Frustrating spins 1/2 on an 11-site fragment of the face-centred cubic lattice

All 11 sites have spin s = 1/2. H = Σ J Sᵢ·Sⱼ over 20 bonds:
J = 2 on 2–6, 3–7, 4–6, 5–7
J = 1 on 1–2, 1–3, 1–4, 1–5, 2–8, 3–9, 4–10, 5–11
J = x on 2–4, 3–5, 6–8, 6–10, 7–9, 7–11, 8–10, 9–11
As x rises from 0, bound the first point x* at which the ground state's total spin changes.

Bounds are rounded outwards (lower ones down, upper ones up), and the intercepts and slopes of the states' lines are rounded up. Percentages come from the printed bounds.

Write H = A + xB. For x ≤ 0, Lieb–Mattis applies to the sublattices {1,6…11} and {2,3,4,5}, of spins 7×1/2 = 7/2 and 4×1/2 = 2, so S = 3/2. Let E be the lowest energy with S = 3/2, and F that of the other 5 sectors. Certified diagonalization (<0.1 s) gives, at x = 0:
S | multiplets | energy ≥ | slope ⟨B⟩ ≤
1/2 | 132 | −6.277 | 1.607
3/2 | 165 | −6.494 | 1.677
5/2 | 110 | −5.225 | 1.371
7/2 | 44 | −3.180 | 1.364
9/2 | 10 | 0.229 | 1.760
The one sector left out has energy ≥ 3.999.

Split B into solvable pieces, with S(…) summing spins:
  0.5 S(6,8,10)² ≥ 0.5×(1/2)×(3/2) = 0.375; likewise S(7,9,11)²
  S₂·S₄ ≥ −(1/2)×(1/2 + 1) = −0.75; likewise S₃·S₅
Subtract the squares' s(s+1) terms, 3×0.75 = 2.25. So B ≥ 2×0.375 − 2×0.75 − 2.25 = −3. By Weyl, F ≥ −6.277 − 3x while E's state at x = 0 gives E ≤ −6.493 + 1.677x, so x* ≥ 0.216/4.677 ≥ 0.0461.

E and F are concave, so they lie above their chords and below their states' lines ⟨A⟩ + x⟨B⟩. The spin holds while one of E's lines is under F's chords, and has changed once one of F's lines is under E's chords. A coarse scan first finds the spin changed at x = 0.5, so start there.
x = 0.5: E ≥ −5.711 with line −6.42 + 1.42x, and F ≥ −6.09 (S = 1/2) with line −5.539 − 1.1x.
  −6.493 + 1.677x minus F's chord is −0.216 at 0 and 0.4355 at 0.5, so x* ≥ 0.5×0.216/0.6515 ≥ 0.16.
  −5.539 − 1.1x minus E's chord is 0.955 at 0 and −0.378 at 0.5, so x* ≤ 0.5×0.955/1.333 ≤ 0.36.
x = 0.3: E ≥ −6.009 with line −6.473 + 1.55x, and F ≥ −6.034 (S = 1/2) with line −6.107 + 0.246x.
  −6.473 + 1.55x minus F's chord is −0.196 at 0 and 0.026 at 0.3, so x* ≥ 0.3×0.196/0.222 ≥ 0.264.
  −6.107 + 0.246x minus E's chord is 0.387 at 0 and −0.0242 at 0.3, so x* ≤ 0.3×0.387/0.4112 ≤ 0.283.
x = 0.27: E ≥ −6.0553 with line −6.4778 + 1.5651x, and F ≥ −6.0413 (S = 1/2) with line −6.1098 + 0.2542x.
  [0, 0.27] is safe: at worst, at 0.27, −6.055 < −6.042.
  −6.4778 + 1.5651x minus F's chord is −0.013923 at 0.27 and 0.02573 at 0.3, so x* ≥ 0.27 + 0.03×0.013923/0.039653 ≥ 0.2805.
  −6.1098 + 0.2542x minus E's chord is 0.014134 at 0.27 and −0.02454 at 0.3, so x* ≤ 0.27 + 0.03×0.014134/0.038674 ≤ 0.2810.

So 0.2805 ≤ x* ≤ 0.2810. The width is 0.18% of the lower end, and Weyl's bound reached 16% of that end. To first order in x, S = 1/2 would cross at (−6.277 + 6.494)/(1.677 − 1.607) ≈ 3.10. Classical spins start to cant near 0.239. Further diagonalization finds a ground state with S = 1/2 at x = 0.282, 0.5, 1, 1.5, 2, 3, 5 and 10.